Ground state of a quantum graph with one independent loop and eight Dirichlet ends

The wires are AB, AC, BD, BE, CE, DF, DG, FH, GI, IJ, AO, CO, EO, FO, GO, HO, HO, IO of length 1. On each, the Hamiltonian is −d²/dx². At an end marked O, ψ = 0. At the vertices A to J, ψ is continuous and its outgoing slopes add up to zero. Bound the lowest level λ₁.

Bounds are rounded outwards (lower ones down, upper ones up), and the tabulated energies are rounded up. Gaps come from the printed bounds.

The total length is 18, and cutting IJ would isolate a part from O, so rearrangement onto an interval with one free end gives λ₁ ≥ π²/1296 ≥ 0.00761.

The torsion function w solves −w″ = 1. Its vertex values, named after the vertices, obey Σ(own − neighbour's)/ℓ = Σℓ/2, summed over a vertex's wires, of lengths ℓ:

6A − 2B − 2C = 3
−2A + 6B − 2D − 2E = 3
−2A + 6C − 2E = 3
−2B + 6D − 2F − 2G = 3
−2B − 2C + 6E = 3
−2D + 6F − 2H = 3
−2D + 6G − 2I = 3
−2F + 6H = 3
−2G + 6I − 2J = 3
−2I + 2J = 1

So (A, B, C, D, E, F, G, H, I, J) = (861, 1165, 785, 1140, 861, 744, 878, 459, 861, 1072)/422.

wire | ℓ | w, with x from the first end | maximum | ∫w | ∫w²
AB | 1 | 861/422 + 515x/422 − x²/2 | 2.761 at B | 2.484 | 6.214
AC | 1 | 861/422 + 135x/422 − x²/2 | 2.091 at x = 135/422 | 2.034 | 4.139
BD | 1 | 1165/422 + 93x/211 − x²/2 | 2.8578 at x = 93/211 | 2.814 | 7.922
BE | 1 | 1165/422 − 93x/422 − x²/2 | 2.761 at B | 2.484 | 6.214
CE | 1 | 785/422 + 287x/422 − x²/2 | 2.091 at x = 287/422 | 2.034 | 4.139
DF | 1 | 570/211 − 185x/422 − x²/2 | 2.701 at D | 2.316 | 5.437
DG | 1 | 570/211 − 51x/422 − x²/2 | 2.701 at D | 2.474 | 6.156
FH | 1 | 372/211 − 37x/211 − x²/2 | 1.763 at F | 1.509 | 2.316
GI | 1 | 439/211 + 97x/211 − x²/2 | 2.186 at x = 97/211 | 2.144 | 4.597
IJ | 1 | 861/422 + x − x²/2 | 2.540 at J | 2.374 | 5.656
AO | 1 | 861/422 − 325x/211 − x²/2 | 2.040 at A | 1.103 | 1.566
CO | 1 | 785/422 − 287x/211 − x²/2 | 1.860 at C | 1.013 | 1.317
EO | 1 | 861/422 − 325x/211 − x²/2 | 2.040 at E | 1.103 | 1.566
FO | 1 | 372/211 − 533x/422 − x²/2 | 1.763 at F | 0.965 | 1.191
GO | 1 | 439/211 − 667x/422 − x²/2 | 2.081 at G | 1.124 | 1.625
HO | 1 | 459/422 − 124x/211 − x²/2 | 1.088 at H | 0.627 | 0.493
HO | 1 | 459/422 − 124x/211 − x²/2 | 1.088 at H | 0.627 | 0.493
IO | 1 | 861/422 − 325x/211 − x²/2 | 2.040 at I | 1.103 | 1.566

For a positive function, the least value of −w″/w is a lower bound (Barta), so λ₁ ≥ 1/max w ≥ 0.3499. As a trial state, w gives λ₁ ≤ ∫w/∫w² ≈ 30.33/62.61, at most 0.4845.

Grounding one more vertex (ψ = 0 there) gives a lowest level of at most λ₂. The new torsion function peaks at 2.445 for A, 2.292 for B, 2.481 for C, 2 for D, 2.445 for E, 19/8 for F, 2.311 for G, 49/18 for H, 2.616 for I and 2.737 for J. With D grounded it has A = 3/2, B = 3/2, C = 3/2, E = 3/2, F = 3/4, G = 1, H = 3/4, I = 3/2, J = 2 and peaks at J, so Barta gives λ₂ ≥ 0.500.

With more digits, the energy of w is 30.332/62.608 ≈ 0.48447, and its variance is 18/62.608 − 0.48447² ≈ 0.05279. Temple's bound is 0.48447 − 0.05279/(0.5 − 0.48447), which leaves nothing. Each further step solves −v″ = w and replaces w by v. The table gives its energy and variance, and Temple's bound both with λ₂ ≥ 0.5 and with λ₂ ≥ 0.707, which an exact count of levels proves.

step | upper | variance | lower, with 0.5 | with 0.707 | smaller gap/upper | time so far
1 | 0.4845 | 0.05279 | no bound | 0.2472 | 49% | <1 ms
2 | 0.4715 | 0.00106 | 0.4343 | 0.4669 | 0.98% | 2 ms
3 | 0.47070 | 7.2×10⁻⁵ | 0.46824 | 0.47039 | 0.066% | 5 ms
4 | 0.4706366 | 6.55×10⁻⁶ | 0.470413 | 0.470608 | 0.0061% | 9 ms